Barta's bound for the XXZ model on a 13-site fragment of the honeycomb lattice

For 13 spins 1/2, H = Σ (SᵢˣSⱼˣ + SᵢʸSⱼʸ + 2 SᵢᶻSⱼᶻ) over 13 bonds: 1–4, 2–3, 3–6, 4–5, 4–7, 5–8, 6–7, 6–10, 7–11, 8–12, 9–10, 11–12, 11–13. Bound the lowest energy E with total Sᶻ = 1/2, and the step from E to the lowest energy with Sᶻ = 3/2.

Bounds are rounded outwards (lower ones down, upper ones up) unless marked “about”, and the stars' minima are rounded down. Errors and the step's range come from the printed bounds.

Rotating the sublattice {2,4,6,8,9,11} by π about z (Marshall) makes every exchange element −1/2, so E ≥ min Hψ/ψ for any ψ > 0 on the 1716 configurations with 6 spins down. If a counts antiparallel bonds, ψ = 1 has Hψ/ψ = 6.5 − 1.5a. As a is at most 13 and averages 13×2×6×7/(13×12) = 7, −13 ≤ E ≤ −4.000.

Take ψ = tᵃ with t = 1.53. Exchanging an antiparallel bond's spins adds −½t^(the change in a) to the diagonal energy. The worst configuration at each a:
a | configurations | down spins of the worst | Hψ/ψ
13 | 1 | {2,4,6,8,9,11} | −6.5 − ½(2t⁻¹ + 4t⁻² + 4t⁻³ + 3t⁻⁴) ≥ −8.841
12 | 4 | {3,4,6,8,9,11} | −5.5 − ½(t + 2t⁻¹ + 5t⁻² + 2t⁻³ + 2t⁻⁴) ≥ −8.449
11 | 29 | {1,3,7,8,10,11} | −4.5 − ½(4 + 3t⁻¹ + 2t⁻² + 2t⁻³) ≥ −8.187
10 | 92 | {3,4,7,8,9,11} | −3.5 − ½(t² + t + 2 + 4t⁻¹ + 2t⁻²) ≥ −8.170
9 | 207 | {2,4,7,8,9,11} | −2.5 − ½(t⁴ + 2t + 2 + 2t⁻¹ + 2t⁻²) ≥ −8.851
8 | 341 | {1,3,5,6,10,12} | −1.5 − ½(t⁴ + 3t + 1 + t⁻¹ + 2t⁻²) ≥ −7.789
7 | 363 | {2,4,5,7,9,11} | −0.5 − ½(t⁴ + 2t² + 3t + 1) ≥ −8.376
6 | 335 | {1,3,6,8,10,12} | 0.5 − ½(t⁴ + t³ + 2t² + 2t) ≥ −7.902
5 | 224 | {3,5,6,8,10,12} | 1.5 − ½(t⁴ + 2t³ + 2t) ≥ −6.352
4 | 93 | {1,2,4,7,11,13} | 2.5 − ½(t⁴ + 2t³ + t) ≥ −4.587
3 | 24 | {1,2,3,4,6,7} | 3.5 − ½(t⁴ + 2t³) ≥ −2.822
2 | 3 | {1,2,3,6,9,10} | 4.5 − ½(t⁴ + t²) ≥ 0.589
So E ≥ −8.851. Raising t worsens the row a = 9, and lowering it a = 13. Numerically, those values of a hold 5.6% and 48% of the true state's weight.

For comparison, a star of d bonds with Sᶻ = m has its lowest level at −Δ/4 − ½√((d+1)²/4 + (Δ² − 1)m²) if |m| ≤ (d − 1)/2, where Δ = 2 is the zz coupling. Its polarized states, at Δd/4, lie higher. H is the sum of the stars of 1, 2 and 3 bonds around {2,4,6,8,9,11}, with the minima −0.5 − 2/4, −0.5 − ½√(1.5² + 3×0.5²) and −0.5 − ½√(2² + 3×1²), so E ≥ −2×1 − 1.367 − 3×1.823 = −8.836.

The eigenvector certifies −7.89389 ≤ E ≤ −7.89388. Barta's and Rayleigh's bounds, each optimized, with parameters counted after symmetry and errors relative to that upper end:
  tᵃ (1 parameter): −8.844 (12%) and −7.243 (8.2%)
  a factor per bond and site (14 parameters, 0.1 s): −8.240 (4.4%) and −7.753 (1.8%)
  + pairs at distance 2 (24 parameters, 0.2 s): −8.092 (2.5%) and −7.856 (0.48%)
  + all pairs (36 parameters, 0.9 s): −8.007 (1.4%) and −7.880 (0.18%)
Rayleigh's best t is about 2.330, and at its unrounded value Barta's bound is about −28.3.

With 5 spins down, such functions give [−7.308, −7.199]. So by them alone the step lies between −7.308 + 7.88 = 0.572 and −7.199 + 8.007 = 0.808. That sector's eigenvector certifies [−7.21403, −7.21402], and the two eigenvectors narrow the difference to [0.67985, 0.67987].